Bounds on He₃H₂⁶⁺ (line, R = 1.5 bohr) carried over from other molecules

Two electrons move in the continuum around fixed nuclei: He(1), H(1), He(2), H(2) and He(3) lie on a line in that order, with spacing R, where R = 1.5. In atomic units Ĥ = h₁ + h₂ + 1/r₁₂, with h = −∇²/2 − 2/r_He(1) − 1/r_H(1) − 2/r_He(2) − 1/r_H(2) − 2/r_He(3). Energies omit the nuclear repulsion, 4·2/1.5 + 1/3 + 2·4/3 + 2·2/4.5 + 4/6 ≈ 9.889. The point group is D∞h, of whose rotations about the z axis only multiples of 45° are used to sort the states. How well do certified results for other charges and sizes bound the energy E of its lowest singlet and triplet, with no new integral?

Bounds are rounded outwards (lower ones down, upper ones up), with L/κ and its weighted sum rounded down and the cost of missing charge up. Percentages come from the printed numbers.

Let another molecule have the certified lower bound L, and fit on some of these centres when enlarged κ times. Scaling gives κT − ΣZ/r + 1/r₁₂ ≥ L/κ with its charges Z, where T is the kinetic energy. Averaging over equivalent placings shares those charges out. From a library of solved molecules of comparable charge and size, a linear program picks some, with weights w that use no more repulsion than Ĥ has (Σw ≤ 1), and leave a share t = 1 − Σwκ ≥ 0 of T. If charges totalling z are missing once w is rounded down, they and tT are bounded like a hydrogenic atom, which costs z²/t for singlets and 5z²/(8t) for triplets. Then E is at least Σ wL/κ less that cost. Each row names a molecule, its charges and the centres that it is put on, and κ is the first two centres' distance here over that in the molecule (rounded up if irrational). The linear program is run with molecules of up to two, four and then five centres, and a run is left out if it closes under a tenth of the remaining gap to the direct upper bound below.

singlets of diatomics | L | κ | Z at He(1) | Z at H(1) | Z at He(2) | L/κ | w
Be₂⁶⁺ (4, 4) on He(1), He(2) | −18.805 | 3/2.5 = 1.2 | 2 | 0 | 4 | −15.671 | 0.5
C₂¹⁰⁺ (6, 6) on He(1), H(1) | −44.857 | 1.5/1.25 = 1.2 | 3 | 3 | 0 | −37.381 | 1/3
weighted sum |  | 1 | 2 | 1 | 2 | −20.2959 | 5/6

No charge is missing, so E ≥ −20.2959.

singlets of up to four centres | L | κ | Z at He(1) | Z at H(1) | Z at He(2) | L/κ | w
Be₃¹⁰⁺ (4, 4, 4) on He(1), He(2), He(3) | −27.140 | 3/1.25 = 2.4 | 4 | 0 | 4 | −11.309 | 0.119
Li₂H₂⁶⁺ (3, 1, 1, 3) on He(1), H(1), H(2), He(3) | −12.173 | 1.5/1.25 = 1.2 | 3 | 1 | 0 | −10.145 | 0.253
He₃H⁵⁺ (2, 2, 1, 2) on H(1), He(2), H(2), He(3) | −6.536 | 1.5/2.5 = 0.6 | 1 | 1.5 | 2 | −10.894 | 0.285
Li₂H₂⁶⁺ (3, 1, 3, 1) on He(1), H(1), He(2), H(2) | −11.924 | 1.5/2 = 0.75 | 1.5 | 1 | 3 | −15.899 | 0.317
weighted sum |  | 0.99795 | 1.9955 | 0.9975 | 1.997 | −12.0573 | 0.974

With z = 2·0.0045 + 2·0.0025 + 0.003 and t = 0.00205, E ≥ −12.0573 − 0.1410 = −12.1983.

singlets of up to five centres | L | κ | Z at He(1) | Z at H(1) | Z at He(2) | L/κ | w
Be₃¹⁰⁺ (4, 4, 4) on He(1), He(2), He(3) | −27.140 | 3/1.25 = 2.4 | 4 | 0 | 4 | −11.309 | 0.1
Li₂H₂⁶⁺ (3, 1, 1, 3) on He(1), H(1), H(2), He(3) | −12.173 | 1.5/1.25 = 1.2 | 3 | 1 | 0 | −10.145 | 0.2
Li₂H₂⁶⁺ (3, 1, 3, 1) on He(1), H(1), He(2), H(2) | −11.924 | 1.5/2 = 0.75 | 1.5 | 1 | 3 | −15.899 | 0.4
H₅³⁺ (1, 1, 1, 1, 1) on He(1), H(1), He(2), H(2), He(3) | −2.800 | 1.5/3 = 0.5 | 1 | 1 | 1 | −5.600 | 0.2
He₅⁸⁺ (2, 2, 2, 2, 2) on He(1), H(1), He(2), H(2), He(3) | −13.269 | 1.5/1.25 = 1.2 | 2 | 2 | 2 | −11.058 | 0.1
weighted sum |  | 1 | 2 | 1 | 2 | −11.7453 | 1

No charge is missing, so E ≥ −11.7453. From above, the library's best singlet trial function for this shape, that of He₂H₃⁵⁺ (2, 1, 2, 1, 1) on He(1), H(1), He(2), H(2), He(3), with κ = 1, has T ≤ 3.508, 1/r₁₂ ≤ 0.491 and Σ1/r ≥ 1.858 at He(1), 1.586 at H(1), 2.512 at He(2), 0.995 at H(2) and 0.539 at He(3), so E ≤ 3.508 + (0.491 − 2·1.858 − 1.586 − 2·2.512 − 0.995 − 2·0.539) ≤ −8.400.

triplets of diatomics | L | κ | Z at He(1) | Z at H(1) | Z at He(2) | L/κ | w
Be₂⁶⁺ (4, 4) on He(1), He(2) | −18.805 | 3/2.5 = 1.2 | 2 | 0 | 4 | −15.671 | 0.5
C₂¹⁰⁺ (6, 6) on He(1), H(1) | −44.837 | 1.5/1.25 = 1.2 | 3 | 3 | 0 | −37.365 | 1/3
weighted sum |  | 1 | 2 | 1 | 2 | −20.2905 | 5/6

No charge is missing, so E ≥ −20.2905.

triplets of up to four centres | L | κ | Z at He(1) | Z at H(1) | Z at He(2) | L/κ | w
Be₃¹⁰⁺ (4, 4, 4) on He(1), He(2), He(3) | −26.610 | 3/1.25 = 2.4 | 4 | 0 | 4 | −11.088 | 1/6
Li₂H₂⁶⁺ (3, 1, 1, 3) on He(1), H(1), H(2), He(3) | −12.173 | 1.5/1.25 = 1.2 | 3 | 1 | 0 | −10.145 | 1/6
He₃H⁵⁺ (2, 2, 1, 2) on H(1), He(2), H(2), He(3) | −6.503 | 1.5/2.5 = 0.6 | 1 | 1.5 | 2 | −10.839 | 1/3
LiHeH₂⁵⁺ (3, 1, 2, 1) on He(1), H(1), He(2), H(2) | −8.639 | 1.5/2.5 = 0.6 | 1.5 | 1 | 2 | −14.399 | 1/3
weighted sum |  | 1 | 2 | 1 | 2 | −11.9515 | 1

No charge is missing, so E ≥ −11.9515. From above, the library's best triplet trial function for this shape, that of He₂H₃⁵⁺ (2, 1, 2, 1, 1) on He(1), H(1), He(2), H(2), He(3), with κ = 1, has T ≤ 3.917, 1/r₁₂ ≤ 0.367 and Σ1/r ≥ 2.212 at He(1), 1.484 at H(1), 2.358 at He(2), 0.942 at H(2) and 0.517 at He(3), so E ≤ 3.917 + (0.367 − 2·2.212 − 1.484 − 2·2.358 − 0.942 − 2·0.517) ≤ −8.316.

Solving this system directly shows the losses. In brackets is each bound's distance from the direct upper bound, relative to the ionization energy (the ion's ground energy, from a separate trial function, less this level's upper bound: −4.699 + 8.471 = 3.772 for ¹Σg⁺, −4.699 + 8.358 = 3.659 for ³Σu⁺):

spin | direct enclosure | direct, without electron repulsion | carried lower bounds | carried upper bound
singlet | [−8.471358, −8.471276] | −9.406 (25%) | −20.2959 (313%), −12.1983 (99%), −11.7453 (87%) | −8.400 (1.9%)
triplet | [−8.358194, −8.358047] | −8.740 (10%) | −20.2905 (326%), −11.9515 (98%) | −8.316 (1.1%)